Local energies for atoms coupled to cavities on two triangles that share a side

The bonds ⟨ij⟩ are 1–2, 1–3, 2–3, 2–4, 3–4. N bosonic excitations hop by −Σ t(bᵢ†bⱼ + bⱼ†bᵢ). On sites 1 and 4 a two-level atom holds at most one, at energy δ, and elsewhere a cavity holds any number, at energy 0. Enclose the lowest eigenvalue E₀ for
  (a) N = 3; t = 1; δ = −2
  (b) N = 3; t = 3 on 2–3 and 1 elsewhere; δ = 0
  (c) N = 3; t = 1; δ = −6

Bounds are rounded outwards (lower ones down, upper ones up). Percentages come from the rounded numbers as printed.

(a) Use the symmetric wavefunction ψ of the N positions, labelled by the sites' occupations. A hop from a site with n bosons then carries a factor n. No off-diagonal element is positive, so by Perron–Frobenius some ground state is nonnegative and has every symmetry. Up to the site permutations (1 4) and (2 3), the amplitudes (with their weights) are ψ₁ on 1200 (12), ψ₂ on 1110 (12), ψ₃ on 1101 (12), ψ₄ on 0300 (2), ψ₅ on 0210 (6). The weight w counts the configurations that share an amplitude, times N!/Π nᵢ!. H is symmetric for the squared norm Σ wψ², and ⟨H⟩ = Σ wψ(Hψ)/Σ wψ². On the amplitudes, H acts as
  (Hψ)₁ = −2ψ₁ − 2ψ₂ − 2ψ₃ − ψ₄ − ψ₅
  (Hψ)₂ = −2ψ₁ − 2ψ₂ − 2ψ₃ − 2ψ₅
  (Hψ)₃ = −2ψ₁ − 2ψ₂ − 5ψ₃
  (Hψ)₄ = −6ψ₁ − 3ψ₅
  (Hψ)₅ = −2ψ₁ − 4ψ₂ − ψ₄ − 2ψ₅
The row sums are −8, −8, −9, −9, −9, so E₀ ≥ −9 (Gershgorin).

For any positive ψ, the lowest level is a weighted average of the entry-by-entry ratios Hψ/ψ, as the overlap of ψ with that nonnegative ground state shows. So the least ratio is a lower bound (Barta), while ⟨H⟩ is an upper bound. ψ = (15, 15, 17, 17, 17) gives Hψ = (−128, −128, −145, −141, −141), with ratios of about −8.53, −8.53, −8.53, −8.29, −8.29. The least gives E₀ ≥ −128/15 ≥ −8.5334, and ⟨H⟩ = (−23040 − 23040 − 29580 − 4794 − 14382)/(2700 + 2700 + 3468 + 578 + 1734) ≤ −8.4826.

ψ = (74, 74, 85, 81, 81) gives Hψ = (−628, −628, −721, −687, −687), with ratios of about −8.49, −8.49, −8.48, −8.48, −8.48. The least gives E₀ ≥ −314/37 ≥ −8.4865, and ⟨H⟩ = (−557664 − 557664 − 735420 − 111294 − 333882)/(65712 + 65712 + 86700 + 13122 + 39366) ≤ −8.4841.

Hence −8.4865 ≤ E₀ ≤ −8.4841, a gap of 0.054% of the trial energy's depth below the best unsymmetrized configuration (at −4). Numerically (uncertified) E₀ ≈ −8.48419, so the lower bound has 96% of the slack.

(b) Now
  (Hψ)₁ = −6ψ₂ − 2ψ₃ − ψ₄ − ψ₅
  (Hψ)₂ = −6ψ₁ − 2ψ₃ − 2ψ₅
  (Hψ)₃ = −2ψ₁ − 2ψ₂ − 3ψ₃
  (Hψ)₄ = −6ψ₁ − 9ψ₅
  (Hψ)₅ = −2ψ₁ − 4ψ₂ − 3ψ₄ − 6ψ₅
The row sums are −10, −10, −7, −15, −15, so E₀ ≥ −15.

ψ = (1, 1, 1, 2, 2) gives Hψ = (−12, −12, −7, −24, −24), with ratios −12, −12, −7, −12, −12. The least gives E₀ ≥ −12, and ⟨H⟩ = (−144 − 144 − 84 − 96 − 288)/(12 + 12 + 12 + 8 + 24) = −189/17 ≤ −11.1176.

ψ = (4, 4, 2, 9, 9) gives Hψ = (−46, −46, −22, −105, −105), with ratios of about −11.5, −11.5, −11, −11.67, −11.67. The least gives E₀ ≥ −35/3 ≥ −11.6667, and ⟨H⟩ = (−2208 − 2208 − 528 − 1890 − 5670)/(192 + 192 + 48 + 162 + 486) = −521/45 ≤ −11.5777.

ψ = (34, 34, 16, 79, 79) gives Hψ = (−394, −394, −184, −915, −915), with ratios of about −11.59, −11.59, −11.5, −11.58, −11.58. The least gives E₀ ≥ −197/17 ≥ −11.5883, and ⟨H⟩ = (−160752 − 160752 − 35328 − 144570 − 433710)/(13872 + 13872 + 3072 + 12482 + 37446) ≤ −11.5811.

Hence −11.5883 ≤ E₀ ≤ −11.5811, a gap of 0.062% of the trial energy's depth below the best unsymmetrized configuration (at 0). Numerically E₀ ≈ −11.58122, so the lower bound has 98% of the slack.

(c) Now
  (Hψ)₁ = −6ψ₁ − 2ψ₂ − 2ψ₃ − ψ₄ − ψ₅
  (Hψ)₂ = −2ψ₁ − 6ψ₂ − 2ψ₃ − 2ψ₅
  (Hψ)₃ = −2ψ₁ − 2ψ₂ − 13ψ₃
  (Hψ)₄ = −6ψ₁ − 3ψ₅
  (Hψ)₅ = −2ψ₁ − 4ψ₂ − ψ₄ − 2ψ₅
The row sums are −12, −12, −17, −9, −9, so E₀ ≥ −17.

ψ = (1, 1, 2, 1, 1) gives Hψ = (−14, −14, −30, −9, −9), with ratios −14, −14, −15, −9, −9. The least gives E₀ ≥ −15, and ⟨H⟩ = (−168 − 168 − 720 − 18 − 54)/(12 + 12 + 48 + 2 + 6) = −141/10 = −14.1.

ψ = (5, 5, 13, 3, 3) gives Hψ = (−72, −72, −189, −39, −39), with ratios of about −14.4, −14.4, −14.54, −13, −13. The least gives E₀ ≥ −189/13 ≥ −14.5385, and ⟨H⟩ = (−4320 − 4320 − 29484 − 234 − 702)/(300 + 300 + 2028 + 18 + 54) = −217/15 ≤ −14.4666.

ψ = (21, 21, 57, 11, 11) gives Hψ = (−304, −304, −825, −159, −159), with ratios of about −14.48, −14.48, −14.47, −14.45, −14.45. The least gives E₀ ≥ −304/21 ≥ −14.4762, and ⟨H⟩ = (−76608 − 76608 − 564300 − 3498 − 10494)/(5292 + 5292 + 38988 + 242 + 726) ≤ −14.4738.

Hence −14.4762 ≤ E₀ ≤ −14.4738, a gap of 0.097% of the trial energy's depth below the best unsymmetrized configuration (at −12). Numerically E₀ ≈ −14.47384, so the lower bound has 98% of the slack.